Closed walks for free fermions on an infinite decorated chain of five sites per cell

Each site has one fermion mode, and the number of particles is free. H is the sum of h over all shifts of the site numbers by multiples of 5. Enclose the ground-state energy per cell, e₀, for
  h = (−2c₁†c₄ − 2c₁†c₅ + c₁†c₇ − c₂†c₃ − 2c₂†c₅ − c₃†c₇ − 2c₃†c₈ − c₃†c₉ + c₅†c₈ + h.c.)

Bounds, including intermediate ones, are rounded outwards (lower ones down, upper ones up). Percentages come from the rounded numbers as printed.

Let T be the one-particle matrix, with traces per cell. Filling its negative levels gives e₀ = (tr T − S)/2, with S = tr |T|. S is bounded through the traces of powers of T, which are sums over closed walks. Here tr T = 0. Applied to each site's unit vector, T, T² and T³ give the nonzero amplitudes (with × marking repeats)
  site 1: {−2 ×2, 1}, {−3, −2, −1, 2, 4, 9}, {−29, −20, −4, −2 ×3, −1 ×2, 1, 2 ×2, 3 ×2, 4 ×3, 17}
  site 2: {−2, −1 ×2, 1}, {−3, −2, −1, 1 ×4, 2 ×3, 4, 7}, {−22, −18, −16, −10, −5, −4 ×2, −3, −2 ×4, −1, 2 ×4, 3, 17}
  site 3: {−2 ×2, −1 ×3, 1}, {−3, −2, −1, 1 ×2, 2 ×7, 4 ×2, 12}, {−38 ×2, −18, −16 ×2, −8 ×3, −5, −4 ×5, −3, −2 ×4, −1 ×2, 1 ×2, 2 ×2, 4 ×2, 18}
  site 4: {−2, −1}, {−2, −1, 1 ×2, 2 ×2, 4, 5}, {−20, −16, −10, −4, −2 ×5, −1, 1 ×2, 2 ×2, 3, 4}
  site 5: {−2 ×2, 1}, {−3, −2 ×2, −1 ×2, 2, 4, 9}, {−29, −22, −4 ×2, −2 ×2, −1 ×2, 1, 2 ×6, 4 ×4, 18}
Their squared norms add up to tr T² = 9 + 7 + 12 + 5 + 9 = 42, tr T⁴ = 115 + 95 + 220 + 56 + 120 = 606 and tr T⁶ = 1635 + 1561 + 4414 + 828 + 1780 = 10218. By Hölder's inequality, √((tr T²)³/tr T⁴) ≤ S ≤ √(n tr T²) for n sites. That is √(42³/606) ≤ S ≤ √(5·42), or 11.0570 ≤ S ≤ 14.4914.

By the rows' sums of absolute values, every level has a size x between 0 and 8. Sum over the levels a polynomial that is nonnegative there, and whose only odd power is x:
  (x − 3)²(8 − x)(x + 14) = −x⁴ + 139x² − 726x + 1008, so S ≤ (−606 + 139·42 + 1008·5)/726 = 1712/121 ≤ 14.1488
  (x² − 6x + 7)²(x² + 12x + 43) = x⁶ − 51x⁴ + 1191x² − 3024x + 2107, so S ≤ (10218 − 51·606 + 1191·42 + 2107·5)/3024 ≤ 13.1842
Finally, e₀ = −S/2.

Hence −6.5921 ≤ e₀ ≤ −5.5285, a gap of 19% of the upper bound's depth below the spectrum's mean (at 0). A grid of wavevectors gives −6.445 (uncertified).